Five spins coupled to three boson modes

X and Z are Pauli matrices, a string is a product of them, and a₁, a₂ and a₃ annihilate bosons. Enclose the lowest eigenvalue E₀ of
  (a) H = −2Z₃Z₄ − 2Z₃Z₅ − 4X₁ − 3X₂ − 3X₃ − X₄ − 4X₅ + a₁†a₁ + (a₁ + a₁†)(2Z₁ + Z₂ + Z₃ + Z₄) + 2a₂†a₂ + (a₂ + a₂†)(−Z₁ + 2Z₂ + Z₄ + 2Z₅) + a₃†a₃ + (a₃ + a₃†)(−Z₁ − Z₃)
  (b) H = −Z₃Z₄ − 2Z₃Z₅ − 4X₁ − 3X₂ − X₃ − 3X₄ − X₅ + a₁†a₁ + (a₁ + a₁†)(Z₁ + Z₂ + Z₃ + Z₄) + a₂†a₂ + (a₂ + a₂†)(Z₁ + 2Z₂ + Z₄ + 2Z₅) + 4a₃†a₃ + (a₃ + a₃†)(−Z₁ + 2Z₃)
  (c) H = −Z₃Z₄ − 2Z₃Z₅ − 3X₁ − 4X₂ − 3X₃ − 4X₄ − 4X₅ + a₁†a₁ + (a₁ + a₁†)(2Z₁ + Z₂ + Z₃ + Z₄) + 4a₂†a₂ + (a₂ + a₂†)(2Z₁ − Z₂ + 2Z₄ + 2Z₅) + a₃†a₃ + (a₃ + a₃†)(Z₁ + Z₃)

Bounds are rounded outwards (lower ones down, upper ones up). Percentages come from the rounded numbers as printed.

(a) A mode of frequency ω that couples to a spin operator Q has ωa†a + (a + a†)Q = ω(a + Q/ω)†(a + Q/ω) − Q²/ω. The first term is nonnegative, and is dropped. Here Q²/ω is
  (2Z₁ + Z₂ + Z₃ + Z₄)²/1 = 7 + 4Z₁Z₂ + 4Z₁Z₃ + 4Z₁Z₄ + 2Z₂Z₃ + 2Z₂Z₄ + 2Z₃Z₄, for a₁
  (−Z₁ + 2Z₂ + Z₄ + 2Z₅)²/2 = 5 − 2Z₁Z₂ − Z₁Z₄ − 2Z₁Z₅ + 2Z₂Z₄ + 4Z₂Z₅ + 2Z₄Z₅, for a₂
  (−Z₁ − Z₃)²/1 = 2 + 2Z₁Z₃, for a₃
so H ≥ −14 + K, with K = −4Z₃Z₄ − 2Z₃Z₅ − 4X₁ − 3X₂ − 3X₃ − X₄ − 4X₅ − 2Z₁Z₂ − 6Z₁Z₃ − 3Z₁Z₄ − 2Z₂Z₃ − 4Z₂Z₄ + 2Z₁Z₅ − 4Z₂Z₅ − 2Z₄Z₅. On any set of mutually anticommuting strings P, Σ⟨P⟩² ≤ 1, because the operator Σ⟨P⟩P has the mean Σ⟨P⟩² and squares to that same number. These inequalities can be added with weights. The weighted sets
  2 × {X₁, Z₁Z₂}
  4 × {X₁, Z₁Z₃}
  2 × {X₃, Z₁Z₃}
  2 × {X₂, Z₂Z₃}
  2 × {X₁, Z₁Z₄}
  1 × {X₄, Z₁Z₄}
  4 × {X₂, Z₂Z₄}
  4 × {Z₃Z₄, X₃}
  2 × {X₅, Z₁Z₅}
  4 × {X₅, Z₂Z₅}
  2 × {Z₃Z₅, X₅}
  2 × {X₄, Z₄Z₅}
add up to 4⟨Z₃Z₄⟩² + 2⟨Z₃Z₅⟩² + 8⟨X₁⟩² + 6⟨X₂⟩² + 6⟨X₃⟩² + 3⟨X₄⟩² + 8⟨X₅⟩² + 2⟨Z₁Z₂⟩² + 6⟨Z₁Z₃⟩² + 3⟨Z₁Z₄⟩² + 2⟨Z₂Z₃⟩² + 4⟨Z₂Z₄⟩² + 2⟨Z₁Z₅⟩² + 4⟨Z₂Z₅⟩² + 2⟨Z₄Z₅⟩² ≤ 31. By Cauchy–Schwarz, with each squared coupling divided by its coefficient in that sum,
  ⟨K⟩² ≤ 31·(16/4 + 4/2 + 16/8 + 9/6 + 9/6 + 1/3 + 16/8 + 4/2 + 36/6 + 9/3 + 4/2 + 16/4 + 4/2 + 16/4 + 4/2) = 3565/3,
so E₀ ≥ −48.4723.

For an upper bound, give the spins (⟨Z⟩, ⟨X⟩) = (−0.96, 0.28), (−0.96, 0.28), (−0.96, 0.28), (−1, 0), (−0.96, 0.28), so that ⟨Q⟩ is −4.84 for a₁, −3.88 for a₂ and 1.92 for a₃. A coherent state with a = −⟨Q⟩/ω adds −⟨Q⟩²/ω, and ⟨H⟩ = −2·(−0.96)·(−1) − 2·(−0.96)·(−0.96) − 4·0.28 − 3·0.28 − 3·0.28 − 4·0.28 − 23.4256 − 0.5·15.0544 − 3.6864 = −42.3224.

Hence −48.4723 ≤ E₀ ≤ −42.3224, a gap of 15% of the trial energy's depth below the mean over all spin states with no bosons (at 0).

(b) Here Q²/ω is
  (Z₁ + Z₂ + Z₃ + Z₄)²/1 = 4 + 2Z₁Z₂ + 2Z₁Z₃ + 2Z₁Z₄ + 2Z₂Z₃ + 2Z₂Z₄ + 2Z₃Z₄, for a₁
  (Z₁ + 2Z₂ + Z₄ + 2Z₅)²/1 = 10 + 4Z₁Z₂ + 2Z₁Z₄ + 4Z₁Z₅ + 4Z₂Z₄ + 8Z₂Z₅ + 4Z₄Z₅, for a₂
  (−Z₁ + 2Z₃)²/4 = 5/4 − Z₁Z₃, for a₃
so H ≥ −61/4 + K, with K = −3Z₃Z₄ − 2Z₃Z₅ − 4X₁ − 3X₂ − X₃ − 3X₄ − X₅ − 6Z₁Z₂ − Z₁Z₃ − 4Z₁Z₄ − 2Z₂Z₃ − 6Z₂Z₄ − 4Z₁Z₅ − 8Z₂Z₅ − 4Z₄Z₅. The weighted sets
  6 × {X₁, Z₁Z₂}
  1 × {X₁, Z₁Z₃}
  2 × {X₂, Z₂Z₃}
  2 × {X₁, Z₁Z₄}
  2 × {X₄, Z₁Z₄}
  2 × {X₂, Z₂Z₄}
  4 × {X₄, Z₂Z₄}
  3 × {Z₃Z₄, X₃}
  4 × {X₁, Z₁Z₅}
  6 × {X₂, Z₂Z₅}
  2 × {X₅, Z₂Z₅}
  2 × {Z₃Z₅, X₅}
  4 × {X₄, Z₄Z₅}
add up to 3⟨Z₃Z₄⟩² + 2⟨Z₃Z₅⟩² + 13⟨X₁⟩² + 10⟨X₂⟩² + 3⟨X₃⟩² + 10⟨X₄⟩² + 4⟨X₅⟩² + 6⟨Z₁Z₂⟩² + ⟨Z₁Z₃⟩² + 4⟨Z₁Z₄⟩² + 2⟨Z₂Z₃⟩² + 6⟨Z₂Z₄⟩² + 4⟨Z₁Z₅⟩² + 8⟨Z₂Z₅⟩² + 4⟨Z₄Z₅⟩² ≤ 40. By Cauchy–Schwarz,
  ⟨K⟩² ≤ 40·(9/3 + 4/2 + 16/13 + 9/10 + 1/3 + 9/10 + 1/4 + 36/6 + 1 + 16/4 + 4/2 + 36/6 + 16/4 + 64/8 + 16/4) = 68038/39,
so E₀ ≥ −57.0180.

For an upper bound, give the spins (⟨Z⟩, ⟨X⟩) = (−0.96, 0.28), (−1, 0), (−1, 0), (−0.96, 0.28), (−1, 0), so that ⟨Q⟩ is −3.92 for a₁, −5.92 for a₂ and −1.04 for a₃. Then ⟨H⟩ = −(−1)·(−0.96) − 2·(−1)·(−1) − 4·0.28 − 3·0.28 − 15.3664 − 35.0464 − 0.25·1.0816 = −55.6032.

Hence −57.0180 ≤ E₀ ≤ −55.6032, a gap of 2.5% of the trial energy's depth below the mean over all spin states with no bosons (at 0).

(c) Here Q²/ω is
  (2Z₁ + Z₂ + Z₃ + Z₄)²/1 = 7 + 4Z₁Z₂ + 4Z₁Z₃ + 4Z₁Z₄ + 2Z₂Z₃ + 2Z₂Z₄ + 2Z₃Z₄, for a₁
  (2Z₁ − Z₂ + 2Z₄ + 2Z₅)²/4 = 13/4 − Z₁Z₂ + 2Z₁Z₄ + 2Z₁Z₅ − Z₂Z₄ − Z₂Z₅ + 2Z₄Z₅, for a₂
  (Z₁ + Z₃)²/1 = 2 + 2Z₁Z₃, for a₃
so H ≥ −49/4 + K, with K = −3Z₃Z₄ − 2Z₃Z₅ − 3X₁ − 4X₂ − 3X₃ − 4X₄ − 4X₅ − 3Z₁Z₂ − 6Z₁Z₃ − 6Z₁Z₄ − 2Z₂Z₃ − Z₂Z₄ − 2Z₁Z₅ + Z₂Z₅ − 2Z₄Z₅. The weighted sets
  3 × {X₂, Z₁Z₂}
  4 × {X₁, Z₁Z₃}
  2 × {X₃, Z₁Z₃}
  2 × {X₂, Z₂Z₃}
  6 × {X₄, Z₁Z₄}
  1 × {X₂, Z₂Z₄}
  3 × {Z₃Z₄, X₃}
  2 × {X₅, Z₁Z₅}
  1 × {X₂, Z₂Z₅}
  2 × {Z₃Z₅, X₅}
  2 × {X₅, Z₄Z₅}
add up to 3⟨Z₃Z₄⟩² + 2⟨Z₃Z₅⟩² + 4⟨X₁⟩² + 7⟨X₂⟩² + 5⟨X₃⟩² + 6⟨X₄⟩² + 6⟨X₅⟩² + 3⟨Z₁Z₂⟩² + 6⟨Z₁Z₃⟩² + 6⟨Z₁Z₄⟩² + 2⟨Z₂Z₃⟩² + ⟨Z₂Z₄⟩² + 2⟨Z₁Z₅⟩² + ⟨Z₂Z₅⟩² + 2⟨Z₄Z₅⟩² ≤ 28. By Cauchy–Schwarz,
  ⟨K⟩² ≤ 28·(9/3 + 4/2 + 9/4 + 16/7 + 9/5 + 16/6 + 16/6 + 9/3 + 36/6 + 36/6 + 4/2 + 1 + 4/2 + 1 + 4/2) = 16661/15,
so E₀ ≥ −45.5777.

For an upper bound, give the spins (⟨Z⟩, ⟨X⟩) = (−1, 0), (−0.8, 0.6), (−0.96, 0.28), (−0.96, 0.28), (−0.8, 0.6), so that ⟨Q⟩ is −4.72 for a₁, −4.72 for a₂ and −1.96 for a₃. Then ⟨H⟩ = −(−0.96)·(−0.96) − 2·(−0.96)·(−0.8) − 4·0.6 − 3·0.28 − 4·0.28 − 4·0.6 − 22.2784 − 0.25·22.2784 − 3.8416 = −40.9072.

Hence −45.5777 ≤ E₀ ≤ −40.9072, a gap of 11% of the trial energy's depth below the mean over all spin states with no bosons (at 0).